When does the well e^(−r) (1 + e^(−r))² first bind in the s wave? Pointwise and averaged bounds

Take H = −∇² − g v(r) (ħ = 1, mass ½) in the continuum in three dimensions, with v(r) = e^(−r) (1 + e^(−r))². Bound states with ℓ = 0 appear at g = g₁, g₂, …. Write the radial function at zero energy as f/r, and bound g₁ by iterating from f₀ = 1. Compare the start 1 − e^(−r), and the case of v multiplied by e^(−r).

Bounds are rounded outwards (lower ones down, upper ones up), and Temple's parameter ρ is rounded down. Errors and gaps come from the printed numbers.

Let h = Gf be the bounded solution of −h″ = v f with h(0) = 0. G has a positive kernel and eigenvalues 1/gⱼ, so g₁ lies between the extremes of f/Gf for any positive f (Collatz–Wielandt). Put fₙ₊₁ = Gfₙ.

v f₀ = e^(−r) + 2e^(−2r) + e^(−3r)
f₁ = 29/18 − e^(−r) − e^(−2r)/2 − e^(−3r)/9
f₀/f₁ has its minimum 1/(29/18) = 18/29 ≈ 0.62069 at r = ∞, and diverges at r = 0. Indeed f₀ − (18/29)f₁ = z(18 + 9z + 2z²)/29 ≥ 0, with z = e^(−r).
v f₁ = 29e^(−r)/18 + 20e^(−2r)/9 − 8e^(−3r)/9 − 19e^(−4r)/9 − 13e^(−5r)/18 − e^(−6r)/9
f₂ = 20563/10800 − 29e^(−r)/18 − 5e^(−2r)/9 + 8e^(−3r)/81 + 19e^(−4r)/144 + 13e^(−5r)/450 + e^(−6r)/324
f₁/f₂ has its minimum (29/18)/(20563/10800) = 17400/20563 ≈ 0.84618 at r = ∞, and has its maximum, from the slopes, (7/3)/(937/540) = 1260/937 ≈ 1.3447 at r = 0. Indeed f₁ − (17400/20563)f₂ = z(1 − z)(403398 + 370197z + 154019z² + 30044z³ + 2900z⁴)/1110402 ≥ 0, with z = e^(−r). Then f₃ and f₄ are found in the same way, but not written out.

G is symmetric, so aᵢ₊ⱼ = ∫₀^∞ v fᵢ fⱼ dr depends only on i + j, and each aₖ/aₖ₊₁ is a Rayleigh quotient above g₁.
a₀ = 1 + 1 + 1/3 = 7/3 ≈ 2.333333
a₁ = 29/18 + 10/9 − 8/27 − 19/36 − 13/90 − 1/54 = 937/540 ≈ 1.735185, a₀/a₁ = 1260/937 ≈ 1.344717
a₂ = 362161/204120 ≈ 1.774255, a₁/a₂ = 354186/362161 ≈ 0.9779794
a₃ ≈ 1.8843804, a₂/a₃ ≈ 0.9415590
a₄ ≈ 2.0149335, a₃/a₄ ≈ 0.9352072

Temple's inequality needs a number ρ ≤ g₂. Here Tr G = ∫ r v dr = 29/18 ≈ 1.6111, so g₁ ≤ a₁/a₂ ≤ 0.978 gives g₂ ≥ 1/(29/18 − 1/0.978) ≥ 1.69. With ρ = 1.69, g₁ ≥ (ρaₖ₊₁ − aₖ)/(ρaₖ₊₂ − aₖ₊₁) if the numerator is positive, and k = 0 gives about 0.599130/1.26331. The row for fₙ gives the extremes of fₙ₋₁/fₙ, and then Temple's lower and Rayleigh's upper bound from the unrounded moments up to a₂ₙ, each pair with its relative gap.

iterate | least ratio | greatest | gap/g₁ | Temple | Rayleigh | gap/g₁
f₁ | 0.620 | none | open | 0.474 | 0.978 | 54%
f₂ | 0.846 | 1.345 | 53% | 0.9273 | 0.9353 | 0.86%
f₃ | 0.912 | 0.978 | 7.1% | 0.93336 | 0.933691 | 0.035%
f₄ | 0.9287 | 0.9416 | 1.4% | 0.933610 | 0.9336244 | 0.0015%

A validated node count gives 0.93362130 < g₁ < 0.93362131, and g₂ ≈ 4.409. Measured from the middle of that interval, the last step divided the least ratio's error by 4.4 and Rayleigh's by 23. Knowing g₂ ≥ 4.4 would raise Temple's bound at f₂ to 0.93349, and cut its error from 0.68% to 0.014%.

Starting instead from f₀ = 1 − e^(−r):
v f₀ = e^(−r) + e^(−2r) − e^(−3r) − e^(−4r)
f₁ = 155/144 − e^(−r) − e^(−2r)/4 + e^(−3r)/9 + e^(−4r)/16
f₀/f₁ has an interior minimum just above 0.922 at r ≈ 1.6, and has its maximum, from the slopes, 1/(11/12) = 12/11 ≈ 1.0909 at r = 0.
v f₁ = 155e^(−r)/144 + 83e^(−2r)/72 − 169e^(−3r)/144 − 25e^(−4r)/18 + 5e^(−5r)/144 + 17e^(−6r)/72 + e^(−7r)/16
f₂ = 244829/211680 − 155e^(−r)/144 − 83e^(−2r)/288 + 169e^(−3r)/1296 + 25e^(−4r)/288 − e^(−5r)/720 − 17e^(−6r)/2592 − e^(−7r)/784
f₁/f₂ has its minimum (155/144)/(244829/211680) = 227850/244829 ≈ 0.93065 at r = ∞, and has its maximum, from the slopes, (11/12)/(733/756) = 693/733 ≈ 0.94543 at r = 0. Indeed f₁ − (227850/244829)f₂ = z(1 − z)(184122 + 2109915z + 1026157z² − 907835z³ − 771125z⁴ − 125550z⁵)/105766128 ≥ 0, with z = e^(−r).
a₀ = 1 − 2/3 + 1/5 = 8/15 ≈ 0.5333333
a₁ = 155/144 + 11/288 − 335/432 − 31/576 + 41/144 + 29/864 − 25/1008 − 1/128 = 13813/24192 ≈ 0.5709739, a₀/a₁ = 64512/69065 ≈ 0.9340766
a₂ = 4393801/7185024 ≈ 0.6115221, a₁/a₂ = 4102461/4393801 ≈ 0.9336929
So a₁/a₂ gives g₁ ≤ 0.933693, an error of 0.0077% instead of 4.8%, and f₁/f₂ lies between 0.9306 and 0.946, a gap of 1.6% instead of 53%.

For v multiplied by e^(−r), from f₀ = 1:
v f₀ = e^(−2r) + 2e^(−3r) + e^(−4r)
f₁ = 77/144 − e^(−2r)/4 − 2e^(−3r)/9 − e^(−4r)/16
f₀/f₁ has its minimum 1/(77/144) = 144/77 ≈ 1.8701 at r = ∞, and diverges at r = 0. Indeed f₀ − (144/77)f₁ = z²(36 + 32z + 9z²)/77 ≥ 0, with z = e^(−r).
v f₁ = 77e^(−2r)/144 + 77e^(−3r)/72 + 41e^(−4r)/144 − 13e^(−5r)/18 − 109e^(−6r)/144 − 25e^(−7r)/72 − e^(−8r)/16
f₂ = 7191193/33868800 − 77e^(−2r)/576 − 77e^(−3r)/648 − 41e^(−4r)/2304 + 13e^(−5r)/450 + 109e^(−6r)/5184 + 25e^(−7r)/3528 + e^(−8r)/1024
f₁/f₂ has its minimum (77/144)/(7191193/33868800) = 18110400/7191193 ≈ 2.5184 at r = ∞, and has its maximum, from the slopes, (17/12)/(44393/120960) = 171360/44393 ≈ 3.8601 at r = 0. Indeed f₁ − (18110400/7191193)f₂ = z²(1 − z)(269226756 + 508539428z + 453600917z² + 227583125z³ + 63080325z⁴ + 7640325z⁵)/3106595376 ≥ 0, with z = e^(−r).
a₀ = 1/2 + 2/3 + 1/4 = 17/12 ≈ 1.416667
a₁ = 77/288 + 77/216 + 41/576 − 13/90 − 109/864 − 25/504 − 1/128 = 44393/120960 ≈ 0.3670056, a₀/a₁ = 171360/44393 ≈ 3.860068
a₂ ≈ 0.1281648, a₁/a₂ ≈ 2.863545
a₃ ≈ 0.04627295, a₂/a₃ ≈ 2.769756
a₄ ≈ 0.01679999, a₃/a₄ ≈ 2.754344
Tr G = 77/144 ≈ 0.53472 and g₁ ≤ a₁/a₂ ≤ 2.864 allow ρ = 5.38. Temple's quotient at f₂ is about 0.120784/0.0441110, so the moments give 2.738 ≤ g₁ ≤ 2.7544, while f₁/f₂ lies between 2.51 and 3.87. These gaps are 0.60% and 49% of the node count's g₁ ≈ 2.751.